Inner projections for two anyons with statistics parameter 1/4 in a trap, with dipolar repulsion

Two anyons in a plane gain the phase exp(iπα), α = 1/4, on exchange, and their wavefunction vanishes at contact. They have H = ½(p₁² + p₂² + r₁² + r₂²) + V in oscillator units, with V = 2/r³ at distance r. E is the second level with relative angular momentum α and an unexcited centre of mass.

Bounds are rounded outwards (lower ones down, upper ones up). Gaps come from the printed numbers.

Write the state as f(r) times the free r^(1/4) exp(−r²/4). On f, H = 9/4 + K + V, and means ⟨…⟩ have the weight r^(3/2) exp(−r²/2). Here Krᵏ = k rᵏ − k(k + 1/2) rᵏ⁻², so Kr = −(3/2)/r + r, Kr² = −5 + 2r² and Kr³ = −(21/2)r + 3r³. Its levels are 0, 2, 4, 6, … ⟨Krᵏ⟩ = 0 and ⟨r⟩ = μ = √2 Γ(7/4)/Γ(5/4) ≈ 1.433966 give ⟨r⁻¹⟩ = (2/3)μ, ⟨r²⟩ = 5/2, ⟨r³⟩ = (7/2)μ, ⟨r⁴⟩ = 45/4, ⟨r⁵⟩ = (77/4)μ, ⟨r⁶⟩ = 585/8, ⟨r⁷⟩ = (1155/8)μ, ⟨r⁸⟩ = 9945/16 and ⟨r⁹⟩ = (21945/16)μ.

Schwarz's inequality gives V ≥ |g⟩⟨g|/⟨g²/V⟩ for any g. Choosing g = (K − ε)f makes this weaker repulsion solvable: it lifts as many of K's levels above ε as the quadratic form G = ⟨fg⟩ + ⟨g²/V⟩ has negative directions. Try f = 1 − (2/5)r², with Kf = 2 − (4/5)r² and 1/V = r³/2:
⟨f²⟩ = ⟨1 − (4/5)r² + (4/25)r⁴⟩ = 1 − 2 + 9/5 = 4/5
⟨r³f²⟩ = ⟨r³ − (4/5)r⁵ + (4/25)r⁷⟩ = (7/2)μ − (77/5)μ + (231/10)μ = (56/5)μ.
So G ≈ 8.0302(ε − 2)² − 0.80000(ε − 2), negative from 2.000 to 2.100. Hence E − 9/4 ≥ 2.099.

At ε = 3.123, one of two levels must be lifted:
f = 1 − 3.698r − 1.879r² + 1.486r³
g = 5.547/r + 6.272 − 7.752146r + 2.110117r² − 0.182778r³
⟨fg⟩ ≈ ⟨5.547/r − 14.24081 − 41.36882r + 27.23531r² + 15.90048r³ − 14.80869r⁴ + 3.479074r⁵ − 0.2716081r⁶⟩ ≈ −10.792
⟨g²/V⟩ ≈ ⟨15.3846r + 34.79078r² − 23.33216r³ − 36.91664r⁴ + 42.26867r⁵ − 17.50432r⁶ + 3.643219r⁷ − 0.385683r⁸ + 0.0167039r⁹⟩ ≈ 10.777.
G ≈ −0.015 < 0, so E − 9/4 ≥ 3.123. Bazley's projection on 2, 3, 4, 8 and 16 of K's eigenfunctions gives 2.220, 2.525, 2.773, 3.078 and 3.1294.

Building f from the first n of 1, r, r², …, with Rayleigh–Ritz in r, r², r³, …, encloses E − 9/4. Gaps are relative to V's shift of this level, about 1.13.
n | lower | upper | gap | time
3 | 2.62 | 3.15 | 47% | 10 ms
4 | 3.123 | 3.140 | 1.5% | 10 ms
6 | 3.1303 | 3.1356 | 0.47% | 30 ms
8 | 3.1341 | 3.1355 | 0.12% | 30 ms
12 | 3.13486 | 3.13502 | 0.014% | 80 ms
16 | 3.134886 | 3.134920 | 0.0030% | 0.16 s
24 | 3.1349128 | 3.1349145 | 0.00015% | 0.26 s
So 5.3849128 ≤ E ≤ 5.3849145.